Weighted cluster bounds for the Hubbard model on the zigzag ladder at n = 1

Spin-½ electrons move on an infinite one-dimensional lattice. The bonds are of two types:
  α (first neighbours): j–(j+1), with t = 1
  β (second neighbours): j–(j+2), with t = 0.5
Each site has four bonds.

  H = −Σ_bonds t T_ij + Σ_sites U d_i,

with T_ij = Σ_σ (c†_iσ c_jσ + h.c.), n_i = n_i↑ + n_i↓ and d_i = n_i↑ n_i↓. Here U = 16. There is n = 1 electron per site, and e is the ground-state energy per site. How well do clusters of 2 to 8 sites, and stars, bound e from below?

Bounds are rounded outwards (lower ones down, upper ones up), and levels are rounded down unless marked “about”. Unless stated otherwise, gaps and percentages come from the printed numbers.

Single bonds. Sharing each site's terms equally among its bonds writes H − μ Σ n_i, with μ = 2, as a sum of two-site operators h.
  α, 1 per cell: h = −T_12 + 4(d_1 + d_2) − 0.5(n_1 + n_2). Its covalent and even ionic singlets form [[−1, −2], [−2, 3]]. With N = 0 to 4 electrons the lowest levels are 0, −1.5, 1 − 2√2 ≥ −1.8285, 1.5 and 6.
  β, 1 per cell: h = −0.5 T_12 + 4(d_1 + d_2) − 0.5(n_1 + n_2). Its covalent and even ionic singlets form [[−1, −1], [−1, 3]]. The levels are 0, −1, 1 − √5 ≥ −1.2361, 2 and 6.
A cell has ⟨Σ n_i⟩ = 1, so e ≥ −1.8285 − 1.2361 + 2 = −1.0646.

Stars. Give each site its own terms, with μ = 8, and half of each of its bonds. Its neighbours then enter through a single orbital 2, with hopping ½√(Σt²).
  Σt² = 2 × 1² + 2 × 0.5², so h = −√0.625 T_12 + 16 d_1 − 8 n_1, with lowest levels 0, −4 − 0.25√266 ≥ −8.0774, −4 − 0.5√74 ≥ −8.3012, −4 − 0.25√266 ≥ −8.0774 and 0 for N = 0 to 4.
So e ≥ −8.3012 + 8 = −0.3012.

Upper bounds come from trial states. Uncorrelated sites, filled at random so as to minimize just the on-site terms, have energy 0. A Hartree–Fock state in a doubled cell (local spins up to 0.49, hardly any net spin) gives e ≤ −0.12451. Matrix-product states of bond dimension 16, 40 and 100 give e ≤ −0.17460, −0.17507 and −0.17511. A gap is the distance from a lower bound to −0.17511, relative to the energy 0.17511 gained over the uncorrelated sites.

Anderson's clusters. Averaging a ground state over the lattice's symmetries keeps its energy and gives equivalent terms equal means. So if a cluster operator h has the same total coefficient, for each type of term, as one cell of H − μ Σ n_i, then e − μ = ⟨h⟩, which is at least the lowest level λ of h over all sectors of particle number and Sᶻ. Each bound has its own best μ, and a cluster's means refer to a mixture of the lowest states of h with the right density. The table gives the lower bound on e when each total is shared equally, and when the shares are optimized.
row | sites | shape | bonds | largest sector | equal weights | optimized | gap | seconds
(a) | 0 1 2 | triangle | 2α 1β | 9 | −0.27405 | −0.27405 | 57% | <0.1
(b) | 0 1 2 3 | two triangles | 3α 2β | 36 | −0.27090 | −0.18867 | 7.7% | 0.1
(c) | 0 1 2 3 4 | three triangles | 4α 3β | 100 | −0.23078 | −0.18286 | 4.4% | 0.2
(d) | 0 1 2 3 4 5 | four triangles | 5α 4β | 400 | −0.22810 | −0.18066 | 3.2% | 0.5
(e) | 0 1 2 3 4 5 6 | five triangles | 6α 5β | 1225 | −0.21300 | −0.17843 | 1.9% | 2
(f) | 0 1 2 3 4 5 6 7 | six triangles | 7α 6β | 4900 | −0.21187 | −0.17804 | 1.7% | 10
Optimized, (b) with 4 sites beats every equal-weight row.

Number the sites as listed, from 1. Row (b) has bonds α 12 23 34, β 13 24. Its optimized weights, at μ = 8.59, round to
  h = −0.5(T_12 + T_34)/2 − 0.5 T_23 − 0.5(T_13 + T_24)/2 + 0.26(d_1 + d_4)/2 + 15.74(d_2 + d_3)/2 − 0.05(n_1 + n_4)/2 − 8.54(n_2 + n_3)/2.
With 0, 1, 2, … electrons the lowest levels are about 0.00, −4.82, −8.746, −8.770, −8.779, −8.68, −8.55, −5.28, −1.18. The proved minimum gives e ≥ −8.77867 + 8.59 = −0.18867.

Row (c) has bonds α 12 23 34 45, β 13 24 35. Its optimized weights, at μ = 8.49, round to
  h = −0.27(T_12 + T_45)/2 − 0.73(T_23 + T_34)/2 − 0.27(T_13 + T_35)/2 − 0.23 T_24 + 0.09(d_1 + d_5)/2 + 8.53(d_2 + d_4)/2 + 7.38 d_3 − 0.03(n_1 + n_5)/2 − 4.54(n_2 + n_4)/2 − 3.92 n_3.
The levels are about 0.00, −4.10, −6.72, −8.627, −8.668, −8.673, −8.639, −8.59, −6.82, −4.59, −0.98. The proved minimum gives e ≥ −8.67290 + 8.49 = −0.18290. A separate certificate, not shown, has less rounded coefficients, and its own minimum over all particle numbers gives −0.18286.

Row (d) has bonds α 12 23 34 45 56, β 13 24 35 46. Its optimized weights, at μ = 8.48, round to
  h = −0.16(T_12 + T_56)/2 − 0.5(T_23 + T_45)/2 − 0.34 T_34 − 0.19(T_13 + T_46)/2 − 0.31(T_24 + T_35)/2 + 0.01(d_1 + d_6)/2 + 4.9(d_2 + d_5)/2 + 11.09(d_3 + d_4)/2 − 0.01(n_1 + n_6)/2 − 2.63(n_2 + n_5)/2 − 5.84(n_3 + n_4)/2.
The levels are about 0.00, −3.34, −6.08, −7.39, −8.651, −8.655, −8.661, −8.655, −8.651, −7.54, −6.37, −3.93, −0.96. The proved minimum gives e ≥ −8.66069 + 8.48 = −0.18069. A separate certificate with less rounded coefficients gives −0.18066.

Row (e) has bonds α 12 23 34 45 56 67, β 13 24 35 46 57. In its certificate, at μ = 8.443, h is the sum over rows of the coefficient times the average of the operators.
operators | equal share | mean at equal shares (uncertified) | optimized coefficient, rounded
T_ij on α bonds, total −1:
  T_12, T_67 | 1/3 | 0.51 | −0.112
  T_23, T_56 | 1/3 | 0.29 | −0.347
  T_34, T_45 | 1/3 | 0.40 | −0.541
T_ij on β bonds, total −0.5:
  T_13, T_57 | 2/5 | 0.02 | −0.118
  T_24, T_46 | 2/5 | 0.05 | −0.241
  T_35 | 1/5 | 0.01 | −0.141
d_i, total 16:
  d_1, d_7 | 2/7 | 0.01 | −0.007
  d_2, d_6 | 2/7 | 0.01 | 3.477
  d_3, d_5 | 2/7 | 0.01 | 7.651
  d_4 | 1/7 | 0.01 | 4.879
n_i, total −8.443:
  n_1, n_7 | 2/7 | 1.00 | 0
  n_2, n_6 | 2/7 | 1.00 | −1.848
  n_3, n_5 | 2/7 | 1.00 | −4.035
  n_4 | 1/7 | 1.00 | −2.56
The levels are about 0.00, −2.82, −5.06, −6.79, −7.74, −8.615, −8.621, −8.621, −8.622, −8.618, −7.81, −6.98, −5.36, −3.39, −0.89. The proved minimum gives e ≥ −8.62166 + 8.443 = −0.17866. A separate certificate with less rounded coefficients gives −0.17843. Equal weights let ⟨T_12⟩ exceed ⟨T_23⟩ by 0.22, and the optimum brings both to about 0.34.

Reweighting (e) gains 0.03457, or 91% of its gap at equal weights. By the unrounded bounds of separate runs, reweighting only T_ij gives 11% of that gain, only d_i gives 4% and only n_i gives under 1%. Reweighting all but T_ij gives 44%, all but d_i gives 12% and all but n_i gives 37%.

The gap 0.00332 of (e) splits among the terms of H by the difference of their uncertified means:
term | coefficient per site | mean in the bound | in the best trial state | part of the gap
T_ij on α bonds | −1 | 0.34058 | 0.33375 | 0.0068
T_ij on β bonds | −0.5 | 0.02134 | 0.02088 | 0.0002
d_i | 16 | 0.01080 | 0.01057 | −0.0037

Result: −0.17804 ≤ e ≤ −0.17511, a gap of 1.7%. The lower bound comes from row (f), by a separate certificate that is not shown. The best mean-field energy found, −0.12451, is too high by 0.05060 to 0.05353.